Proving the ground-state spin of a seven-site cluster with 10 bonds as a site energy varies

The seven sites have one orbital each, and the 10 bonds are 1–2–3–4, 5–6, 1–3, 1–4, 2–4, 2–5, 3–5 and 5–7. The Hamiltonian is H = −t Σ hᵢⱼ + U Σ nᵢ↑nᵢ↓, where hᵢⱼ = Σσ (c†ᵢσ cⱼσ + h.c.) hops along a bond. Here t = 1 and U = 8, so energies are in units of t.

Let H(λ) be this Hamiltonian with the energy of sites 2 and 3 lowered by λ. E(S) is the finite model's lowest energy with seven electrons and total spin S. Which spin is lowest at each point of 2 ≤ λ ≤ 6?

Lower bounds are rounded down, intervals where the spin is proved are rounded inwards, and those that contain a crossing outwards. Percentages come from the printed intervals.

Values on a grid prove nothing in between, but each E is a minimum of functions linear in λ, and so is concave. It therefore lies above the chord through any two lower bounds, between their points, and below the straight line ⟨H(λ)⟩ of any one trial state, whose slope is that state's occupation of the shifted sites, with a minus sign. The lower bounds below come from verified Cholesky factorizations (the numbers of multiplets are 784 for S = 1/2 and 392 for S = 3/2; 0.9 s in all), and the lines from the lowest state at each point, rounded upwards.

λ | E(1/2) ≥ | line above E(1/2) | E(3/2) ≥ | line above E(3/2) | other spins ≥
2 | −6.4369 | −2.2762 − 2.0802λ | −6.3318 | −2.0852 − 2.1232λ | −5.5461
3.2 | −8.9649 | −2.1318 − 2.1353λ | −8.9164 | −1.9143 − 2.1881λ | −8.0919
4 | −10.6908 | −1.9669 − 2.1809λ | −10.6891 | −1.706 − 2.2457λ | −9.8409
4.5 | −11.7895 | −1.825 − 2.2143λ | −11.8224 | −1.524 − 2.2885λ | −10.9622
6 | −15.2204 | −0.3781 − 2.4736λ | −15.3681 | −0.6981 − 2.4449λ | −14.5021

The lines above E(3/2) from λ = 4.5 and 6 meet at λ ≈ 5.28069, at a height of −13.6089. The nearest rival chord, under E(1/2), is at −13.5751 there and clears both ends too, so S = 3/2 on that whole interval. Between λ = 4 and 4.5, the chord under E(3/2) minus the line −1.9669 − 2.1809λ above E(1/2) goes from 0.0014 to −0.04145, which gives S = 1/2 from 4 up to 4.016. Between λ = 4.5 and 4, the chord under E(1/2) minus the line −1.524 − 2.2885λ above E(3/2) goes from 0.03275 to −0.0128, which gives S = 3/2 from 4.5 down to 4.141. The points were chosen one at a time, each near the middle of a long stretch that was still open. Using every interval's chords and the lines from its two ends, they decide this much:

point added | proved | share of the range left open
2 and 6 | S = 1/2 on (2, 2.58); S = 3/2 on (5.41, 6) | 71%
4 | S = 1/2 on (2, 3.06) and (3.38, 4); S = 3/2 on (5.19, 6) | 38%
4.5 | S = 1/2 on (2, 3.06) and (3.38, 4.01); S = 3/2 on (4.05, 6) | 9.0%
3.2 | S = 1/2 on (2, 4.016); S = 3/2 on (4.042, 6) | 0.65%

The doublet and the quartet cross somewhere in 4.016 ≤ λ ≤ 4.042. At λ = 4 their lines' slopes are −2.1809 and −2.2457, so raising λ favours the quartet.